Bounds on the spin states of a ligand-bridged pair of ions of spin 1/2 and 3/2

The cluster has five orbitals and six electrons, with model parameters in eV:
- ion A: orbital d₁ at ε = −1; U = 4
- ligand L: orbital p at ε = 0; no interaction
- ion B: orbitals d₁, d₂ and d₃ at ε = −6.6; U = 4, J = 0.6
Each atom has Σ εᵢnᵢ + U Σ nᵢ↑nᵢ↓, plus Kanamori's (U − 5J/2)nᵢnⱼ − 2J Sᵢ·Sⱼ + J(c†ᵢ↑c†ᵢ↓cⱼ↓cⱼ↑ + h.c.) for each pair of its orbitals. The hopping −t Σσ (c†ᵢσ cⱼσ + h.c.) has t = 1 for A(d₁)–L(p) and B(d₁)–L(p).

E(S) is this finite model's lowest energy with total spin S, measured from −14.2 eV, the rounded minimum without hopping. Which spin is lowest, and how much of the Hilbert space does a proof need?

Bounds are rounded outwards (lower ones down, upper ones up, after a tiny safety margin that can shift even round values). Differences and percentages come from the printed numbers.

Write n(s) for an atom with n electrons and spin s. The atomic multiplets used below are
- A: 0(0) at 0; 1(1/2) at −1; 2(0) at 2
- L: 0 for any filling
- B: 2(1) at −11; 3(3/2) at −13.2; 3(1/2) at −11.4; 4(1) at −10.2; 4(0) at −9

Sort the states of spin S into classes by the multiplet on each atom. If a state's parts have lengths xₖ, then ⟨H⟩ ≥ Σ fₖxₖ² − 2Σ τₖₗxₖxₗ, where fₖ is class k's atomic energy and τₖₗ, for l < k, is the norm of the hopping between two classes. So this comparison matrix's lowest eigenvalue bounds E(S) from below. H also conserves the parity of the electron count in each of {A(d₁), L(p), B(d₁)}, B(d₂) and B(d₃), so each parity sector can have its own matrix, and E(S) is at least the least of their bounds. Numerically a lowest state lies in (even, odd, odd) for S = 1 and 2. There the matrix has nine classes for S = 1 and three classes for S = 2.

class | A L B | f | τ to earlier rows, S = 1 | τ to earlier rows, S = 2 | x² at the bound, S = 1 | true weight
1 | 1(1/2) 2(0) 3(3/2) | 0 | – | – | 0.717 | 0.790
2 | 1(1/2) 2(0) 3(1/2) | 1.8 | – | no such state | 0.032 | 0.001
3 | 1(1/2) 1(1/2) 4(1) | 3 | 1.00 to 1, 1.00 to 2 | 1.00 to 1 | 0.132 | 0.095
4 | 2(0) 1(1/2) 3(3/2) | 3 | 1.00 to 1 | 1.00 to 1 | 0.081 | 0.089
5 | 0(0) 2(0) 4(1) | 4 | 1.41 to 3 | no such state | 0.012 | 0.007
6 | 1(1/2) 1(1/2) 4(0) | 4.2 | 1.00 to 2 | no such state | 0.001 | <10⁻⁵
7 | 2(0) 1(1/2) 3(1/2) | 4.8 | 1.00 to 2 | no such state | 0.004 | 0.001
8 | 2(0) 2(0) 2(1) | 5.2 | 1.15 to 4, 0.816 to 7 | no such state | 0.004 | 0.004
9 | 2(0) 0(0) 4(1) | 6 | 1.41 to 3, 1.15 to 4, 0.816 to 7 | no such state | 0.017 | 0.013

With their entries unrounded, the matrices' lowest eigenvalues are at least −0.765 and −0.562. Next, keep all states below a cut in f. Alone they give an upper bound. Keeping their coupling to the rest, whose own block is replaced by floors from its comparison matrix, gives a lower bound. For S = 1 the cuts keep 1, 6 and 32 of 45 states. The last row is a verified diagonalization, and the others took 0.09 s in all.

method | E(1) | E(2)
classes by charge alone | ≥ −1.022 | ≥ −0.562
classes by multiplet | ≥ −0.842 | ≥ −0.562
classes by multiplet and parity | ≥ −0.765 | ≥ −0.562
cut at 1 eV | [−0.765, 0.001] | [−0.562, 0.001]
cut at 3 eV | [−0.765, 0.001] | [−0.562, 0.001]
cut at 6 eV | [−0.678, −0.600] | [−0.562, −0.561]
all states | [−0.6771, −0.6770] | [−0.5616, −0.5615]

For S = 1 the multiplet bound in the sector shown misses the last row's upper end by 0.088 eV, or 13% of |E(1)|, which measures the gain from hopping. Making the true state's couplings between classes all negative changes nothing, so the slack comes from its parts not attaining the norms and floors. The ground state is a triplet, as the same diagonalization puts the spins not shown at or above 0.82 eV, and the quintet is 115.4 to 115.6 meV higher. Given its upper bound, the rows down to classes by charge alone already exclude the other spin shown.

With every hopping scaled, the bound by multiplet and parity and a numerical eigenvector give these brackets.

factor | E(1) | E(2) | width/|E(1)|
0.25 | [−0.04214, −0.04172] | [−0.04111, −0.04110] | 1.0%
0.5 | [−0.1741, −0.1675] | [−0.15832, −0.15831] | 3.9%
1.5 | [−1.787, −1.518] | [−1.09808, −1.09807] | 18%
2 | [−3.055, −2.609] | [−1.70157, −1.70156] | 17%